Moment hierarchy for the transverse-field Ising ferromagnet on a five-coordinated tetragonal net, J = (−0.3, −0.5, −1), h = 2

Spins 1/2 with Pauli matrices X, Y, Z sit on an infinite five-coordinated tetragonal net. Its 3D cell has eight sites (A1 to A8), and A6(1,−1,0) is A6 shifted by (1,−1,0) cells. Each cell's 20 bonds form three symmetry classes:
class 1, J₁ = −0.3: A1–A6, A1–A6(1,−1,0), A2–A4, A2–A4(−1,1,0), A3–A7(1,0,0), A3–A7(0,−1,0), A5–A8, A5–A8(1,1,0) (making chains)
class 2, J₂ = −0.5: A1–A3, A1–A8(0,0,1), A2–A5(−1,0,0), A2–A7, A3–A4, A4–A8, A5–A6(1,0,−1), A6–A7 (making chains)
class 3, J₃ = −1: A1–A2, A3–A5, A4–A6(1,−1,−1), A7–A8(0,1,1) (making dimers)
H = Σ J ZᵢZⱼ − h Σ Xᵢ counts each bond once, with h = 2. Bound the ground-state energy per site, e.

Bounds and proved ranges are rounded outwards (lower ends down, upper ends up). Gaps and percentages come from the printed numbers.

Let z₁, z₂, z₃ be the means of ⟨ZZ⟩ over each class and x that of ⟨X⟩ over the sites. Then e = −0.3 z₁ − 0.5 z₂ − 0.5 z₃ − 2x. A site's X term anticommutes with its half of its bonds, of norm 1.3. Their squares add, so e ≥ −√(2² + 1.3²) ≥ −2.3854.

Any state bounds e from above. These repeat a unit along the given cell vectors, perhaps with commuting or disjoint gates on top, so that interval arithmetic can evaluate them on the infinite lattice.
optimized unit | repeated by | e ≤
eight unentangled spins | (1,0,0) (0,1,0) (0,0,1) | −2.0692
eight spins with 20 commuting gates exp(−iθSᶻSᶻ), one a bond, in local axes | (1,0,0) (0,1,0) (0,0,1) | −2.1098
one 16-site cluster | (1,1,0) (1,−1,0) (0,0,1) | −2.1005
one 16-site cluster joined by two 4-site, two 3-site and one 2-site gate | (1,1,0) (1,0,−1) (1,−1,0) | −2.1096

The matrix ⟨P†Q⟩ over any list of operators is positive semidefinite in every state. A ground state averaged over symmetries keeps its energy, so entries can be equated under translations and 8 point operations, and many vanish or coincide by spin symmetries and time reversal. Optimizing over the remaining entries, or moments, is a semidefinite program, whose dual certificate is verified in interval arithmetic. The list is centred on A1, with 1 included, and reach is the sum of an operator's sites' distances from the centre, in bonds. For example, with A1, A6, A3, A2 as sites 0 to 3, the matrix's real part includes
P \ Q | Z₀ | Z₁ | Z₂ | Z₃ | iY₀
Z₀ | 1 | z₁ | z₂ | z₃ | x
Z₁ | z₁ | 1 | ⟨Z₁Z₂⟩ | ⟨Z₁Z₃⟩ | 0
Z₂ | z₂ | ⟨Z₁Z₂⟩ | 1 | ⟨Z₂Z₃⟩ | 0
Z₃ | z₃ | ⟨Z₁Z₃⟩ | ⟨Z₂Z₃⟩ | 1 | 0
iY₀ | x | 0 | 0 | 0 | 1

rung | operators added (how many) | moments | e ≥ | relative gap to −2.1098 | uncertified z₁, z₂, z₃, x | seconds
1 | X, Y, Z to reach 1 (18); H's own bond strings to reach 1 (5) | 54 | −2.1928 | 3.9% | 0.37, 0.40, 0.45, 0.83 | <0.1
2 | X, Y, Z to reach 2 (66); H's own bond strings to reach 3 (25) | 621 | −2.1446 | 1.6% | 0.31, 0.35, 0.42, 0.83 | 0.2
3 | other Pauli strings on bonds to reach 1 (40) | 1183 | −2.1344 | 1.2% | 0.27, 0.31, 0.38, 0.86 | 0.6
4 | X, Y, Z to reach 3 (192) | 2967 | −2.1247 | 0.71% | 0.26, 0.30, 0.37, 0.86 | 6

Starting from rung 3's −2.1344, each group of operators is either dropped or extended by one shell, and the extensions' gains were used to choose rung 4:
operators | e ≥ if dropped | next reach (how many) | moments | e ≥ if extended
X, Y, Z | −2.1738 | 3 (192) | 2967 | −2.1247
H's own bond strings | −2.1344 | 5 (85) | 2620 | −2.1344
other Pauli strings on bonds | −2.1446 | not run | – | –
Dropping X, Y, Z costs most, 0.0394 or 160% of that rung's gap. Of the extensions that were run, that of X, Y, Z gains most, 0.0097 or 39% of that rung's gap.

Rung 4 raises the −2.3854 found by hand to −2.1247, with a separate certificate that isn't printed. So −2.1247 ≤ e ≤ −2.1098, which is 0.0406 to 0.0555 below the unentangled state's −2.0692. Quantum Monte Carlo on 1152 sites at temperature 1/10 gives an uncertified −2.1161 ± 0.0007. Minimizing and maximizing a mean under rung 3 and e ≤ −2.1098 bounds it too.
symmetry-averaged mean | rung 4, uncertified | best trial state | proved range
z₁ | 0.259 | 0.261 | 0.044 to 0.505
z₂ | 0.296 | 0.288 | 0.094 to 0.523
z₃ | 0.370 | 0.364 | not run
x | 0.857 | 0.853 | 0.712 to 0.963
ZZ on A1–A7 (2 steps) | 0.241 | not run | 0.012 to 0.505
ZZ on A1–A4 (2 steps) | 0.236 | not run | 0.003 to 0.502
ZZ on A1–A6(1,0,0) (3 steps) | 0.205 | not run | −0.153 to 0.530
ZZ on A1–A6(0,−1,0) (3 steps) | 0.210 | not run | not run
ZZ on A1–A1(1,0,0) (4 steps) | 0.206 | not run | not run

At other values of h, rung 3 and a state with commuting gates, its repeating unit and angles chosen afresh for each row, give these bounds, beside the rung's uncertified means:
h | e ≥ | e ≤ | relative gap | z₁ | z₂ | z₃ | x | ZZ on A1–A7
0.5 | −1.3486 | −1.3482 | 0.030% | 0.96 | 0.96 | 0.96 | 0.20 | 0.96
1 | −1.4996 | −1.4948 | 0.32% | 0.83 | 0.84 | 0.84 | 0.41 | 0.84
1.5 | −1.7600 | −1.7454 | 0.84% | 0.60 | 0.61 | 0.64 | 0.64 | 0.60
2.5 | −2.5921 | −2.5811 | 0.43% | 0.10 | 0.14 | 0.23 | 0.95 | 0.08
3 | −3.0736 | −3.0683 | 0.17% | 0.07 | 0.10 | 0.18 | 0.97 | 0.04
4 | −4.0537 | −4.0517 | 0.049% | 0.04 | 0.07 | 0.13 | 0.99 | 0.02